Barta's bound for the Heisenberg model on a 14-site fragment of the honeycomb lattice

For 14 spins 1/2, H = Σ Sᵢ·Sⱼ over 15 bonds: 1–3, 2–3, 3–4, 4–5, 4–6, 5–7, 6–9, 7–8, 7–10, 8–11, 9–10, 9–12, 10–13, 11–14, 13–14. Bound the lowest energy E with total Sᶻ = 0, and the step from E to the lowest energy with Sᶻ = 1.

Bounds are rounded outwards (lower ones down, upper ones up) unless marked “about”. Errors and the step's range come from the printed bounds.

Rotating the sublattice {1,2,4,7,9,11,13} by π about z (Marshall) makes every exchange element −1/2, so E ≥ min Hψ/ψ for any ψ > 0 on the 3432 configurations with 7 spins down. By Lieb–Mattis the ground state has spin (7 − 7)/2 = 0, so E is its energy. If a counts antiparallel bonds, ψ = 1 has Hψ/ψ = 3.75 − a. As a is at most 15 and averages 15×2×7×7/(14×13) = 105/13, −11.25 ≤ E ≤ −4.326.

Take ψ = tᵃ with t = 1.36. Exchanging an antiparallel bond's spins adds −½t^(the change in a) to the diagonal energy. The worst configuration at each a:
a | configurations | down spins of the worst | Hψ/ψ
15 | 2 | {1,2,4,7,9,11,13} | −3.75 − ½(6t⁻² + 6t⁻³ + 3t⁻⁴) ≥ −7.004
13 | 24 | {3,5,6,7,11,12,13} | −2.75 − ½(2 + 4t⁻¹ + 5t⁻² + t⁻³ + t⁻⁴) ≥ −6.918
12 | 84 | {1,2,6,7,9,11,13} | −2.25 − ½(t³ + 3 + t⁻¹ + 4t⁻² + 2t⁻³ + t⁻⁴) ≥ −7.001
11 | 204 | {3,4,7,10,11,12,13} | −1.75 − ½(t² + t + 4 + 3t⁻¹ + 2t⁻²) ≥ −6.999
10 | 472 | {3,4,5,10,11,12,13} | −1.25 − ½(t³ + t + 7 + t⁻²) ≥ −6.959
9 | 646 | {1,2,6,7,9,10,11} | −0.75 − ½(2t³ + t² + t + 3 + t⁻¹ + t⁻²) ≥ −7.009
8 | 690 | {1,2,6,9,10,11,13} | −0.25 − ½(t⁴ + t³ + t² + 4 + t⁻²) ≥ −6.414
7 | 592 | {1,2,6…10} | 0.25 − ½(3t³ + 2t² + 2) ≥ −6.373
6 | 430 | {1,6…11} | 0.75 − ½(3t³ + 3t²) ≥ −5.798
5 | 214 | {1,2,3,7,8,10,13} | 1.25 − ½(2t⁴ + t³ + 2t²) ≥ −5.279
4 | 58 | {1,2,3,9,10,12,13} | 1.75 − ½(2t⁴ + t³ + t²) ≥ −3.854
3 | 14 | {4,5,6,7,9,10,12} | 2.25 − ½(t⁴ + 2t³) ≥ −1.976
2 | 2 | {1,2,3,4,6,9,12} | 2.75 − ½(t⁴ + t³) ≥ −0.219
So E ≥ −7.009. Raising t worsens the row a = 9, and lowering it a = 15. Numerically, those values of a hold 7.9% and 13% of the true state's weight.

For comparison, H is the sum of the stars of 1, 2 and 3 bonds around {1,2,4,7,9,11,13}, with the minima −(1 + 2)/4, −(2 + 2)/4 and −(3 + 2)/4, so E ≥ −2×0.75 − 2×1 − 3×1.25 = −7.25.

The eigenvector certifies −6.20225 ≤ E ≤ −6.20224. Barta's and Rayleigh's bounds, each optimized, with parameters counted after symmetry and errors relative to that upper end:
  tᵃ (1 parameter): −7.006 (13%) and −5.949 (4.1%)
  a factor per bond (14 parameters): −6.705 (8.1%) and −6.033 (2.7%)
  + pairs at distance 2 (34 parameters, 0.3 s): −6.550 (5.6%) and −6.093 (1.8%)
  + all pairs (66 parameters, 0.4 s): −6.396 (3.1%) and −6.169 (0.54%)
Rayleigh's best t is about 1.583, and at its unrounded value Barta's bound is about −9.5.

With 6 spins down, such functions give [−6.344, −6.103]. So by them alone the singlet–triplet gap lies between −6.344 + 6.169 = −0.175 and −6.103 + 6.396 = 0.293, which doesn't even show its sign. That sector's eigenvector certifies [−6.12196, −6.12195], and the two eigenvectors narrow the difference to [0.08028, 0.0803].